Quantum free energy of scalar vibrations on a three-dimensional net with coordination 4 and 7 at T = 1/8

The infinite net has sites A, B and C in each cell (r₁,r₂,r₃). The bonds are A–A(0,0,1), A–B, A–B(0,−1,0), A–B(0,0,−1), A–C(−1,−1,0), A–C(−1,0,−1), B–B(0,0,1), B–C, B–C(0,−1,0) and their translates, where a bare letter means cell 0. Each site has one displacement u, with mass 1 and a pinning energy (1/2)u². Bonds have energy ½κ(u − u′)², with κ = 1 on every bond. With ħ and Boltzmann's constant 1, bound W, the excess of the quantum over the classical free energy per mode.

Bounds are rounded outwards (lower ones down, upper ones up), and the gaps between them come from the printed numbers.

W is the mean of g = T ln(sinh y/y), y = 4√x, over the eigenvalues x = ω² of D, the matrix of force constants. As a sum of T ln(1 + x/ν²) over Matsubara frequencies ν, g(x) has derivatives of alternating sign. The absolute entries of D map the site weights (2, 2, 1) to (28, 28, 13), at most 14 times as much, so x ≤ 14, and pinning gives x ≥ 1.

Summing the squares in a row of Dᵏ gives the diagonal of D²ᵏ.
At A and B, D²: 8² + 7×1² = 71; D⁴: 71² + 16² + 2×15² + 2×14² + 2×13² + 7×2² + 16×1² = 6521.
At C, D²: 5² + 4×1² = 29; D⁴: 29² + 4×13² + 2×2² + 20×1² = 1545; D⁶: 197² + 4×140² + 2×40² + 2×21² + 4×20² + 4×19² + 4×18² + 6×17² + 4×4² + 2×3² + 22×2² + 22×1² = 127557.

For k = 0, 1, …, the moments mₖ = ⟨xᵏ⟩ begin 1, 7, 57, 511, 14587/3, 144181/3, 487477, 15115289/3. The means of (14 − x)xᵏ begin 7, 41, 287, 6875/3, 60037/3, 556103/3. Those of (x − 1)xᵏ begin 6, 50, 454, 13054/3, 43198, 1318250/3, and with both factors 34, 246, 6014/3, 53162/3.

A Gauss, Radau or Lobatto rule replaces the spectrum by a few weighted nodes with the same moments up to order K, fixing none, one or both ends of x's range as nodes. The others are the roots of a polynomial that is orthogonal under the weight which vanishes at those ends. The rule integrates a Hermite interpolant of g, whose remainder has one sign, so rules with a node at 1 give lower bounds and the others upper bounds.
K = 1: Lobatto gives (7/13) g(1) + (6/13) g(14) ≈ 0.129 + 0.667, so W ≥ 0.796.
   Gauss gives g(7), so W ≤ 0.942.
K = 2: Radau gives (2/11) g(1) + (9/11) g(25/3) ≈ 0.0436 + 0.8599, so W ≥ 0.903.
   Radau gives (49/57) g(41/7) + (8/57) g(14) ≈ 0.722 + 0.203, so W ≤ 0.925.
K = 3: Lobatto gives (82/689) g(1) + 0.80607 g(123/17) + (112/1495) g(14) ≈ 0.02857 + 0.77488 + 0.10833, so W ≥ 0.9117.
   Gauss, from the roots of x² − 14x + 41, gives 0.5000 g(7 − 2√2) + 0.5000 g(7 + 2√2) ≈ 0.3360 + 0.5824, so W ≤ 0.9184.
K = 4: Radau, from the roots of 42x² − 639x + 2147, gives (34/775) g(1) + 0.5391 g(5.009) + 0.41700 g(10.205) ≈ 0.0105 + 0.4089 + 0.4971, so W ≥ 0.9165.
   Radau, from the roots of 123x² − 1603x + 4346, gives 0.42980 g(3.8464) + 0.5476 g(9.186) + (34/1503) g(14) ≈ 0.2736 + 0.6116 + 0.0327, so W ≤ 0.9179.
K = 5: Lobatto, from the roots of 4299x² − 61512x + 191585, gives 0.03029 g(1) + 0.48807 g(4.5817) + 0.470233 g(9.72675) + 0.011406 g(14) ≈ 0.00727 + 0.34906 + 0.54419 + 0.01649, so W ≥ 0.91701.
   Gauss, from the roots of 51x³ − 1056x² + 6590x − 11999, gives 0.277622 g(3.23870) + 0.415792 g(6.82810) + 0.306586 g(10.6391) ≈ 0.157256 + 0.385246 + 0.375006, so W ≤ 0.91751.
K = 6: Radau, from the roots of 19242x³ − 437154x² + 3075639x − 6507065, gives 0.01629 g(1) + 0.375715 g(3.93688) + 0.37173 g(7.8771) + 0.236265 g(10.9047) ≈ 0.003910 + 0.242899 + 0.377076 + 0.293408, so W ≥ 0.91729.
   Radau, from the roots of 79374x³ − 1530081x² + 8778117x − 14666900, gives 0.215316 g(2.97737) + 0.4053038 g(6.062637) + 0.3745807 g(10.23685) + 0.004799 g(14) ≈ 0.115115 + 0.347976 + 0.447418 + 0.006939, so W ≤ 0.91745.

Gaps are relative to the last row's midpoint, W ≈ 0.917, and some odd K are skipped.
K | W ≥ | W ≤ | gap/W
6 | 0.91729 | 0.91745 | 0.017%
7 | 0.917328 | 0.917392 | 0.0070%
8 | 0.917361 | 0.917384 | 0.0025%
10 | 0.9173721 | 0.9173757 | 0.00039%
12 | 0.91737362 | 0.91737428 | 7.2×10⁻⁵%
These rules and 16 exact moments took 0.1 s. The Wigner–Kirkwood series begins 7/3 − 152/15 + 37376/405 − 14937088/14175 ≈ −969.3, with growing terms. At K = 8, knowing only x ≤ 28 gives W ≤ 0.917389, and having no ceiling W ≤ 0.917392, which multiply the gap by 1.2 and 1.3. A floor of 0 in place of 1 gives W ≥ 0.917326, which multiplies it by 2.5.

Doubling the mass of every A changes the moments to 1, 17/3, 233/6, 1819/6, 61831/24, …, and K = 12 then gives 0.7964634 ≤ W′ ≤ 0.7964652. The reduced isotopic partition-function ratio r per A has ln r = 3(W − W′)/T, so 2.901802 ≤ ln r ≤ 2.901862, where Bigeleisen and Mayer's first-order formula gives 10.7.